Handy–Bessis bounds for a planar rotor in the potential 3 cos φ − 20 cos 3φ

A planar rotor has H = n² + V in units of its rotational constant, with V = 3 cos φ − 20 cos 3φ and n = −i d/dφ on functions of period 2π. V has local minima of −21.5 at φ ≈ ±2.11; a local minimum of −17.0 at φ = 0; a local maximum of 17.0 at φ = π; local maxima of 21.5 at φ ≈ ±1.03. Bound the lowest level, E₀.

Bounds, including derived ones, are rounded outwards (lower ones down, upper ones up). Widths come from the printed numbers, and keep two significant digits.

The lowest state has no node, so cₜ = ∫ψ cos tφ dφ are the moments of a positive measure. For a test function h, (H − E)h = R with
  R = −h″ + (3 cos φ − 20 cos 3φ − E)h.
At E = E₀, ∫Rψ dφ = 0. Taking h = cos tφ gives
  −10cₜ₊₃ + 1.5cₜ₊₁ + [t² − E]cₜ + 1.5cₜ₋₁ − 10cₜ₋₃ = 0
With c₀ = 1, in terms of E, c₁ and c₂,
  c₃ = −0.05E + 0.15c₁
  c₄ = 0.15 + 0.1c₁ − 0.1Ec₁ − 0.85c₂
  c₅ = (−3E − 331c₁ + 160c₂ − 40Ec₂)/400
  c₆ = (−391 − 18E + 2E² + 60c₁ − 12Ec₁ + 9c₂)/400
  c₇ = (1920 − 189E − 7533c₁ − 1360Ec₁ + 80E²c₁ − 10400c₂ + 560Ec₂)/8000

Their Toeplitz matrix must be positive. Where that fails, some h has R > 0, which the integral above forbids at E₀. At E = −13.8,
  h = 235 + 30 cos φ + 30 cos 2φ + 200 cos 3φ + 50 cos 6φ − cos 7φ
  h″ = −30 cos φ − 120 cos 2φ − 1800 cos 3φ − 1800 cos 6φ + 49 cos 7φ
  R = 1288 + 894 cos φ + 579 cos 2φ − 595 cos 3φ + 10 cos 4φ − 225 cos 5φ + 488.5 cos 6φ + 12.2 cos 7φ − 1.5 cos 8φ − 500 cos 9φ + 10 cos 10φ
R is positive, with minimum 26 at φ ≈ ±2.13. As h > 0 too, the local energy E + R/h exceeds E, and E₀ > −13.8 (Barta).
At E = −10.5,
  h = −4 + 16 cos φ + 10 cos 2φ − 10 cos 3φ + 7 cos 4φ + 4 cos 5φ − 2 cos 6φ + cos 7φ
  h″ = −16 cos φ − 40 cos 2φ + 90 cos 3φ − 112 cos 4φ − 100 cos 5φ + 72 cos 6φ − 49 cos 7φ
  R = 82 + 17 cos φ − 46 cos 2φ − 69.5 cos 3φ + 6.5 cos 4φ + 49.5 cos 5φ + 14.5 cos 6φ − 13.5 cos 7φ − 38.5 cos 8φ + 20 cos 9φ − 10 cos 10φ
R is positive, with minimum 2.0 at φ ≈ ±2.41. Here h changes sign at φ ≈ ±1.47. Kept only where h < 0, so that hR < 0, the test function is a trial state of energy below E, so E₀ < −10.5.
The table has the best bounds found as more moments are used, each with an exactly checked h. Diagonalization guides the search for E. The interval's width is relative to the first excitation energy, E₁ − E₀ ≈ 0.0222.

moments up to | largest parity block | E₀ | width | seconds
harmonic 4 | 3 | [−21.282, 20.630] | 1900 | 0.03
harmonic 6 | 4 | [−16.767, 1.540] | 820 | 0.02
harmonic 8 | 5 | [−15.302, 0.130] | 700 | 0.03
harmonic 10 | 6 | [−13.410, −11.100] | 100 | 0.04
harmonic 12 | 7 | [−12.709, −12.496] | 9.6 | 0.04
harmonic 14 | 8 | [−12.650, −12.568] | 3.7 | 0.05
harmonic 16 | 9 | [−12.614, −12.600] | 0.63 | 0.06
harmonic 20 | 11 | [−12.60701, −12.60681] | 0.0090 | 0.09
harmonic 24 | 13 | [−12.60691110, −12.60691063] | 2.1×10⁻⁵ | 0.1

E₀ is concave in the coefficient of cos φ in V, with slope ⟨cos φ⟩. The same method gives E₀ ≥ −12.45669505 at 2.7 and E₀ ≥ −12.75759338 at 3.3. The chords to E₀ ≤ −12.60691063 at 3 put ⟨cos φ⟩ in [−0.5023, −0.5007], and diagonalization gives −0.5015.

Let E* be the lowest level for V = 3 cos φ − 10 cos 3φ. With test functions h,
  R = −h″ + (3 cos φ − 10 cos 3φ − E)h
  −5cₜ₊₃ + 1.5cₜ₊₁ + [t² − E]cₜ + 1.5cₜ₋₁ − 5cₜ₋₃ = 0
  c₃ = −0.1E + 0.3c₁
  c₄ = 0.3 + 0.2c₁ − 0.2Ec₁ − 0.7c₂
  c₅ = −0.03E − 0.61c₁ + 0.8c₂ − 0.2Ec₂
At E = −6,
  h = 280 − 70 cos φ − 30 cos 2φ + 200 cos 3φ − 30 cos 4φ + 30 cos 6φ − cos 7φ
  h″ = 70 cos φ + 120 cos 2φ − 1800 cos 3φ + 480 cos 4φ − 1080 cos 6φ + 49 cos 7φ
  R = 575 + 605 cos φ + 245 cos 2φ − 40 cos 3φ − 5 cos 4φ + 150 cos 5φ + 258.5 cos 6φ + 140 cos 7φ − 1.5 cos 8φ − 150 cos 9φ + 5 cos 10φ
R is positive, with minimum 33 at φ ≈ ±1.51. Also h > 0, so E* > −6.
At E = −5,
  h = −31 + 155 cos φ + 90 cos 2φ − 40 cos 3φ + 33 cos 4φ + 7 cos 5φ − 10 cos 6φ + cos 7φ
  h″ = −155 cos φ − 360 cos 2φ + 360 cos 3φ − 528 cos 4φ − 175 cos 5φ + 360 cos 6φ − 49 cos 7φ
  R = 277.5 + 357 cos φ + 172.5 cos 2φ − 15.5 cos 3φ − 136.5 cos 4φ − 205.5 cos 5φ − 198 cos 6φ − 126 cos 7φ − 33.5 cos 8φ + 50 cos 9φ − 5 cos 10φ
R is positive, with minimum 1.9 at φ ≈ ±2.46. Here h changes sign at φ ≈ ±1.18, so E* < −5.
Moments up to harmonic 24 put E* in [−5.487437906, −5.487437885], and E* − E₀ in [7.119472724, 7.119473215].